Counting the levels of an electron and the charges 5 and −4 under −32/225 at R = 15

An electron in ℝ³ has H = −½Δ − 5/r_A + 4/r_B in atomic units, with A and B fixed 15 apart. How many states, not counting spin, lie below E = −32/225?

Intervals for energies are rounded outwards (lower ends down, upper ends up). The percentage comes from the printed numbers.

The united atom, of charge 1, has n < 15/8 there, or 1 states. Separate atoms, each shifted by the other charge over R, have 1 + 4 + 9 + 16 + 25 = 55 on A under −92/225. The classical phase space holds 64.1. None of this is a proof.

With ξ = (r_A+r_B)/15, η = (r_B−r_A)/15 and axial angular momentum ±m, 2r_Ar_B(H + 32/225) splits into
X = −∂(ξ²−1)∂ + m²/(ξ²−1) + 16(ξ²−1) − 15ξ and Y = −∂(1−η²)∂ + m²/(1−η²) + 16(1−η²) − 135η.
Its positive prefactor keeps the number of negative directions, so each pair of eigenvalues with αᵢ + βⱼ < 0 is one level under −32/225, whose united-atom name has l = j+m and n = i+l+1. On Laguerre and Legendre series X and Y are diagonal plus squares. Dropping all squares gives αᵢ ≥ 8(2i+m+1) − m²/4 − 16.640625 and βⱼ ≥ l(l+1) − 135. Keeping the squares among the first N and L coefficients raises these floors, and setting the other coefficients to zero gives ceilings. That brackets the number of levels at each m:
N | L | m=0 | m=1 | m=2 | m=3 | m=4 | m≥5 | states | time
0 | 0 | 0–78 | 0–62 | 0–50 | 0–37 | 0–27 | 0–41 | 0–512 | 2 ms
2 | 3 | 2–63 | 2–46 | 2–34 | 2–23 | 1–15 | 0–13 | 16–325 | 20 ms
3 | 5 | 6–49 | 5–34 | 4–21 | 2–14 | 1–8 | 0–2 | 30–207 | 20 ms
4 | 7 | 10–35 | 8–24 | 5–12 | 4–6 | 1–3 | 0 | 46–125 | 30 ms
5 | 9 | 13–26 | 10–18 | 7–8 | 4 | 1 | 0 | 57–88 | 40 ms
6 | 12 | 15–19 | 12–13 | 7 | 4 | 1 | 0 | 63–69 | 40 ms
8 | 16 | 16 | 12 | 7 | 4 | 1 | 0 | 64 | 40 ms

Here are the eigenvalues, each certified to a unit in its last place, and the last β with which each α has a negative sum. All of them grow with m, so the first empty m ends the list.
m = 0: α = −7.9, 8.4, 28.1, 50.6, 75.5, 102.7, 131.9, …; β = −117.3, −82.4, −49.1, −17.6, 12.2, …. −7.9 pairs up to −17.6 (1sσ to 4fσ); 8.4 pairs up to −17.6 (2sσ to 5fσ); 28.1 pairs up to −49.1 (3sσ to 5dσ); 50.6 pairs up to −82.4 (4sσ, 5pσ); 75.5 pairs up to −82.4 (5sσ, 6pσ); 102.7 pairs up to −117.3 (6sσ).
m = 1: α = −0.7, 17.4, 38.6, 62.4, 88.5, 116.6, …; β = −99.2, −65.1, −32.6, −2.0, 26.9, …. −0.7 pairs up to −2.0 (2pπ to 5gπ); 17.4 pairs up to −32.6 (3pπ to 5fπ); 38.6 pairs up to −65.1 (4pπ, 5dπ); 62.4 pairs up to −65.1 (5pπ, 6dπ); 88.5 pairs up to −99.2 (6pπ).
m = 2: α = 6.5, 26.4, 49.0, 74.0, 101.2, …; β = −80.7, −47.3, −15.6, 14.2, …. 6.5 pairs up to −15.6 (3dδ to 5gδ); 26.4 pairs up to −47.3 (4dδ, 5fδ); 49.0 pairs up to −80.7 (5dδ); 74.0 pairs up to −80.7 (6dδ).
m = 3: α = 13.8, 35.3, 59.2, 85.4, …; β = −61.6, −29.0, 2.0, …. 13.8 pairs up to −29.0 (4fφ, 5gφ); 35.3 pairs up to −61.6 (5fφ); 59.2 pairs up to −61.6 (6fφ).
m = 4: α = 21.2, 44.1, …; β = −42.0, −10.0, …. 21.2 pairs up to −42.0 (5gγ).
m = 5: α = 28.6, …; β = −21.7, …. No sum is negative.
That makes exactly 16 + 2×(12 + 7 + 4 + 1) = 64 states.

Compared with the united atom, 39 levels have sunk below −32/225. The last level in is 6fφ, in [−0.1501, −0.1500], and the first out is 6dσ, in [−0.1370, −0.1369]. Phase space was 0.16% too high.

At R = 7.5, X's last terms become 4(ξ²−1) − 7.5ξ, and Y's 4(1−η²) − 67.5η.
m = 0: α = −4.5, 4.0, 15.4, 29.0, 44.7, 62.1, …; β = −55.8, −32.6, −10.8, 9.5, …. −4.5 pairs up to −10.8 (1sσ to 3dσ); 4.0 pairs up to −10.8 (2sσ to 4dσ); 15.4 pairs up to −32.6 (3sσ, 4pσ); 29.0 pairs up to −32.6 (4sσ, 5pσ); 44.7 pairs up to −55.8 (5sσ).
m = 1: α = −1.2, 8.9, 21.5, 36.3, 52.8, …; β = −43.6, −21.0, 0.1, 19.6, …. −1.2 pairs up to 0.1 (2pπ to 4fπ); 8.9 pairs up to −21.0 (3pπ, 4dπ); 21.5 pairs up to −43.6 (4pπ); 36.3 pairs up to −43.6 (5pπ).
m = 2: α = 2.1, 13.7, 27.5, 43.3, …; β = −30.8, −8.9, 11.6, …. 2.1 pairs up to −8.9 (3dδ, 4fδ); 13.7 pairs up to −30.8 (4dδ); 27.5 pairs up to −30.8 (5dδ).
m = 3: α = 5.5, 18.5, …; β = −17.5, 4.0, …. 5.5 pairs up to −17.5 (4fφ).
m = 4: α = 9.0, …; β = −3.3, …. No sum is negative.
That makes exactly 11 + 2×(7 + 4 + 1) = 35 states. From R = 15, the list loses 17 levels.